H₆⁵⁺ as a chain of three pairs: a lower bound from the local energy of a combination of Slater functions

An electron moves around these fixed nuclei, with positions (x, y, z) in bohr:
  1: charge 1 at (0, 0, −6.96)
  2: charge 1 at (0, 0, −4.56)
  3: charge 1 at (0, 0, −1.2)
  4: charge 1 at (0, 0, 1.2)
  5: charge 1 at (0, 0, 4.56)
  6: charge 1 at (0, 0, 6.96)
E is the ground-state energy. In atomic units, without the constant repulsion between the nuclei, H = −∇²/2 + V, where V is the sum over the nuclei of −(charge)/(distance from the nucleus). Write Δ for ∇².
A variational calculation with many Gaussians gives E ≈ −1.7699 (computed). The task is to prove a lower bound without a basis set.

Terms that are alike share a coefficient, and are written as sums:
  Σ is over all the nuclei
  Σ_B is over nuclei 2 and 5
  Σ_C is over nuclei 3 and 4
  Σ_K is over the pairs (1, 2) and (6, 5), 2.4 apart
  Σ_L is over the pair (3, 4), 2.4 apart
  Σ_M is over the pairs (2, 3) and (5, 4), 3.4 apart
Inside a sum, a is the electron's distance from the first nucleus and b from the second. So |∇a| = 1 and Δa = 2/a, and c = ∇a·∇b is the cosine of the angle between the directions to the two nuclei. Also r² = x² + y² + z².

For a positive function P, which may have cusps but no kink across a surface, the local energy of φ = P is
  W = Hφ/φ = V − ΔP/(2P).
For any state ψ, integration by parts gives ⟨ψ|H − W|ψ⟩ = ∫|∇ψ − ψ∇φ/φ|²/2 ≥ 0, so E ≥ inf W (Barta's inequality). If P is a linear combination of fixed functions, W ≥ a given bound is one linear constraint on the coefficients for each point, so the best bound comes from linear programs, and needs no integrals. Only a few constraints are active. Adding a multiple of f to P changes W at the rate ((V − W)f − Δf/2)/P. The sum of these rates, weighted by the active constraints' Lagrange multipliers, is the rate at which the best bound starts to change, so it gives the coefficient's sign. The exception is an f that outgrows P far away, as a negative coefficient would then make P negative. Limits are for ε → 0⁺. Where W diverges, the constraint is that its leading coefficient is not negative, and the rates are those of that coefficient. The rates use the printed coefficients. Multipliers and optimized values are only computed. The multipliers add up to 1, apart from those where W diverges, and negligible ones are left out. “Proved” means that P > 0 and W ≥ the bound were verified for all configurations by interval arithmetic on boxes, with 1/r as a coordinate far away, and with each pole bounded through its coefficient. Proved bounds are rounded down, and the gaps and their percentages come from the bounds and E as printed.

Far away, W tends to −k²/2 if P falls off as exp(−kr), so the bound can only approach E if k ≤ √(−2E) ≈ 1.88. Start with equal orbitals on all the nuclei, P = Σ(exp(−1.6a)). At a nucleus, W has a pole with coefficient 1.6/P minus the charge. For one nucleus of each kind:
  nucleus 1: P ≈ 1.022, coefficient 0.566
  nucleus 2: P ≈ 1.026, coefficient 0.559
  nucleus 3: P ≈ 1.026, coefficient 0.559
No pole is negative, and E ≥ −2.35 is proved, which leaves a gap of 0.58 to the computed E. W is lowest at (0, 0, 0), 1.2 from nuclei 3 and 4, which is constraint (1).

Each new term comes from a scan of simple ones, with exponents and constants sized from the variational calculation. Every candidate in turn is added, with all the coefficients roughly optimized, and is set aside if that fails or makes them very large. One of the rest is picked by how close its bound comes to the computed E, with a penalty for a long formula. The other candidates shown are sampled afterwards, favouring those that gain, but leaving out any that beat it or nearly tie. Pairs of the candidates shown are tried too, though some may be skipped. A pair is kept only if it looks clearly better than those tried that include the term picked and have no tiny coefficient. The search also tries dropping a term that it added earlier. These tries are reported only when they are adopted.

Round 1. About 110 candidates are tried for a term βf, including these:
  f = Σ_L((a − b) exp(−1.6a) + (b − a) exp(−1.6b)), Δf = Σ_L((2/a − 2/b − 6.4 + 3.2b/a + 2.56a − 2.56b + 3.2c) exp(−1.6a) + (−2/a + 2/b − 6.4 + 3.2a/b − 2.56a + 2.56b + 3.2c) exp(−1.6b)).
  f = Σ_L((a² − b²) exp(−3a) + (b² − a²) exp(−3b)), Δf = Σ_L((−18a + 6b²/a + 9a² − 9b² + 12bc) exp(−3a) + (6a²/b − 18b − 9a² + 12ac + 9b²) exp(−3b)).
  f = Σ_M((a − b) exp(−1.6a)), Δf = Σ_M((2/a − 2/b − 6.4 + 3.2b/a + 2.56a − 2.56b + 3.2c) exp(−1.6a)).
  f = Σ_M(exp(−1.6b)/(3 + a)), Δf = Σ_M((−3.2/(b(3 + a)) + 2.56/(3 + a) − 2/(a(3 + a)²) + 3.2c/(3 + a)² + 2/(3 + a)³) exp(−1.6b)).
  f = Σ_C(exp(−1.6a)/(3 + a)), Δf = Σ_C((−3.2/(a(3 + a)) + 2.56/(3 + a) − 2/(a(3 + a)²) + 3.2/(3 + a)² + 2/(3 + a)³) exp(−1.6a)).
  f = Σ_M(b² exp(−1.6a)), Δf = Σ_M((6 − 3.2b²/a + 2.56b² − 6.4bc) exp(−1.6a)). It outgrows P far away, so β ≥ 0.
  f = Σ_C(a exp(−1.6a)), Δf = Σ_C((2/a − 6.4 + 2.56a) exp(−1.6a)). It outgrows P far away, so β ≥ 0.
With all the coefficients optimized again:
  f | rate at (1) | best β | bound
  Σ_L((a − b) exp(−1.6a) + (b − a) exp(−1.6b)) | 3.2 | 0.026 | −2.26
  Σ_L((a² − b²) exp(−3a) + (b² − a²) exp(−3b)) | 2.7 | 0.050 | −2.21
  Σ_M((a − b) exp(−1.6a)) | −0.012 | no gain (meaning under about 1% of what is left to gain)
  Σ_M(exp(−1.6b)/(3 + a)) | −0.026 | −1.0 | −2.31
  Σ_C(exp(−1.6a)/(3 + a)) | −0.056 | −1.9 | −2.19
  Σ_M(b² exp(−1.6a)) | −0.0026 | no gain
  Σ_C(a exp(−1.6a)) | 0.77 | 0.34 | −2.16
Keep Σ_C(a exp(−1.6a)), so that P = Σ(exp(−1.6a)) + β Σ_C(a exp(−1.6a)).
With β = 0.4, E ≥ −2.16 is proved, which leaves a gap of 0.39.

Round 2. About 110 candidates are tried for a term γf, including these:
  f = Σ_B(a exp(−3a)), Δf = Σ_B((2/a − 12 + 9a) exp(−3a)).
  f = Σ_K((a − b) exp(−1.6a)), Δf = Σ_K((2/a − 2/b − 6.4 + 3.2b/a + 2.56a − 2.56b + 3.2c) exp(−1.6a)).
  f = Σ_K((a + b) exp(−0.8a − 0.8b)), Δf = Σ_K((2/a − 1.6(a + b)/a + 2/b − 1.6(a + b)/b − 3.2(1 + c) + 1.28(1 + c)(a + b)) exp(−0.8a − 0.8b)).
  f = Σ_L(exp(−1.28a − 0.32b) + exp(−0.32a − 1.28b)), Δf = Σ_L((−2.56/a − 0.64/b + 0.1024(17 + 8c)) exp(−1.28a − 0.32b) + (−0.64/a − 2.56/b + 0.1024(17 + 8c)) exp(−0.32a − 1.28b)).
  f = Σ_B(a exp(−4a)), Δf = Σ_B((2/a − 16 + 16a) exp(−4a)).
With all the coefficients optimized again:
  f | best γ | bound
  Σ_B(a exp(−3a)) | −0.33 | −2.15
  Σ_K((a − b) exp(−1.6a)) | 0.028 | −2.12
  Σ_K((a + b) exp(−0.8a − 0.8b)) | 0.97 | −2.10
  Σ_L(exp(−1.28a − 0.32b) + exp(−0.32a − 1.28b)) | no gain
  Σ_B(a exp(−4a)) | −1.5 | −2.09
Keep Σ_B(a exp(−4a)), so that P = Σ(exp(−1.6a)) + β Σ_C(a exp(−1.6a)) + γ Σ_B(a exp(−4a)).
With γ = −1 and β = 0.54, E ≥ −2.1 is proved, which leaves a gap of 0.33.
At the optimum, the active constraints are:
  (1) (0, 0, 0), 1.2 from nuclei 3 and 4: multiplier 1
  (2) (ε, 0, 1.2), on nucleus 4: the coefficient of 1/ε in W, multiplier 0.28

Round 3. So far k = 1.6. Try other values in P = Σ(exp(−ka)) + β Σ_C(a exp(−ka)) + γ Σ_B(a exp(−4a)), optimizing the coefficients for each:
  k = 1.3: −2.083
  k = 1.5: −2.081
  k = 1.6: −2.090
  k = 1.7: −2.110
  k = 1.8: −2.178
Keep k = 1.5, so that P = Σ(exp(−1.5a)) + β Σ_C(a exp(−1.5a)) + γ Σ_B(a exp(−4a)).
With γ = −1 and β = 0.43, E ≥ −2.09 is proved, which leaves a gap of 0.32.
At the optimum, the active constraints are:
  (1) (0, 0, 0), 1.2 from nuclei 3 and 4: multiplier 1
  (2) (ε, 0, 1.2), on nucleus 4: the coefficient of 1/ε in W, multiplier 0.29

Round 4. About 110 candidates are tried for a term δf, including these:
  f = z² exp(−3√(5 + r²)), Δf = (2 + 9r²z²/(5 + r²) + 3r²z²/((5 + r²)√(5 + r²)) − 21z²/√(5 + r²)) exp(−3√(5 + r²)).
  f = Σ_K(exp(−0.75a − 1.5b)), Δf = Σ_K((−1.5/a − 3/b + 2.8125 + 2.25c) exp(−0.75a − 1.5b)).
  f = Σ_M(ab exp(−0.75a − 0.75b)), Δf = Σ_M((2a/b + 2b/a − 3a − 3b + 2c + 1.125ab − 1.5ac − 1.5bc + 1.125abc) exp(−0.75a − 0.75b)). It outgrows P far away, so δ ≥ 0.
  f = Σ_M((a − b)² exp(−0.75a − 0.75b)), Δf = Σ_M((4(a − b)/a − 1.5(a − b)²/a − 4(a − b)/b − 1.5(a − b)²/b + 4(1 − c) + 1.125(1 + c)(a − b)²) exp(−0.75a − 0.75b)).
  f = Σ_K(exp(−0.75a − 0.75b)/(a + b)), Δf = Σ_K((−1.5/(a(a + b)) − 1.5/(b(a + b)) + 1.125(1 + c)/(a + b) − 2/(a(a + b)²) − 2/(b(a + b)²) + 3(1 + c)/(a + b)² + 4(1 + c)/(a + b)³) exp(−0.75a − 0.75b)).
  f = Σ_M(exp(−0.3a − 1.2b)), Δf = Σ_M((−0.6/a − 2.4/b + 0.09(17 + 8c)) exp(−0.3a − 1.2b)).
With all the coefficients optimized again:
  f | rates at (1), (2) | weighted sum | best δ | bound
  z² exp(−3√(5 + r²)) | −0.0024, −0.00067 | −0.0026 | −130 | −2.00
  Σ_K(exp(−0.75a − 1.5b)) | −0.000055, −0.000082 | −0.000079 | no gain
  Σ_M(ab exp(−0.75a − 0.75b)) | 0.0026, −0.28 | −0.079 | no gain
  Σ_M((a − b)² exp(−0.75a − 0.75b)) | −0.17, 0.27 | −0.092 | −0.36 | −2.04
  Σ_K(exp(−0.75a − 0.75b)/(a + b)) | −0.000087, −0.00011 | −0.00012 | no gain
  Σ_M(exp(−0.3a − 1.2b)) | −0.088, 0.057 | −0.071 | −0.32 | −2.06
Keep z² exp(−3√(5 + r²)), so that P = Σ(exp(−1.5a)) + β Σ_C(a exp(−1.5a)) + γ Σ_B(a exp(−4a)) + δz² exp(−3√(5 + r²)).
With δ = −100, γ = −1.29 and β = 0.3, E ≥ −2.01 is proved, which leaves a gap of 0.24.

Round 5. About 100 candidates are tried for a term ηf, including these:
  f = Σ_B(a exp(−1.5a)), Δf = Σ_B((2/a − 6 + 2.25a) exp(−1.5a)).
  f = Σ_B(a² exp(−3a)), Δf = Σ_B((6 − 18a + 9a²) exp(−3a)).
  f = Σ_M(b² exp(−1.5a)), Δf = Σ_M((6 − 3b²/a + 2.25b² − 6bc) exp(−1.5a)). It outgrows P far away, so η ≥ 0.
  f = Σ_K(b exp(−1.5a)), Δf = Σ_K((2/b − 3b/a + 2.25b − 3c) exp(−1.5a)).
  f = Σ_L((a + b)² exp(−0.75a − 0.75b)), Δf = Σ_L((4(a + b)/a − 1.5(a + b)²/a + 4(a + b)/b − 1.5(a + b)²/b + 4(1 + c) − 6(1 + c)(a + b) + 1.125(1 + c)(a + b)²) exp(−0.75a − 0.75b)). It outgrows P far away, so η ≥ 0.
  f = Σ_M(exp(−1.5a − 0.75b)), Δf = Σ_M((−3/a − 1.5/b + 2.8125 + 2.25c) exp(−1.5a − 0.75b)).
With all the coefficients optimized again:
  f | best η | bound
  Σ_B(a exp(−1.5a)) | 0.42 | −1.947
  Σ_B(a² exp(−3a)) | 0.84 | −1.979
  Σ_M(b² exp(−1.5a)) | 0.0087 | −1.969
  Σ_K(b exp(−1.5a)) | no gain
  Σ_L((a + b)² exp(−0.75a − 0.75b)) | no gain
  Σ_M(exp(−1.5a − 0.75b)) | −0.39 | −1.995
Keep Σ_B(a exp(−1.5a)), so that P = Σ(exp(−1.5a)) + β Σ_C(a exp(−1.5a)) + γ Σ_B(a exp(−4a)) + δz² exp(−3√(5 + r²)) + η Σ_B(a exp(−1.5a)).
With η = 0.4, δ = −100, γ = −0.7 and β = 0.4, E ≥ −1.952 is proved, which leaves a gap of 0.18.
The search went further, but those steps are left out, as each gained little or was not proved.

In all, P = Σ(exp(−1.5a)) + 0.4 Σ_C(a exp(−1.5a)) − 0.7 Σ_B(a exp(−4a)) − 100z² exp(−3√(5 + r²)) + 0.4 Σ_B(a exp(−1.5a))
gives E ≥ −1.952. The gap is 10% of the binding energy, −E.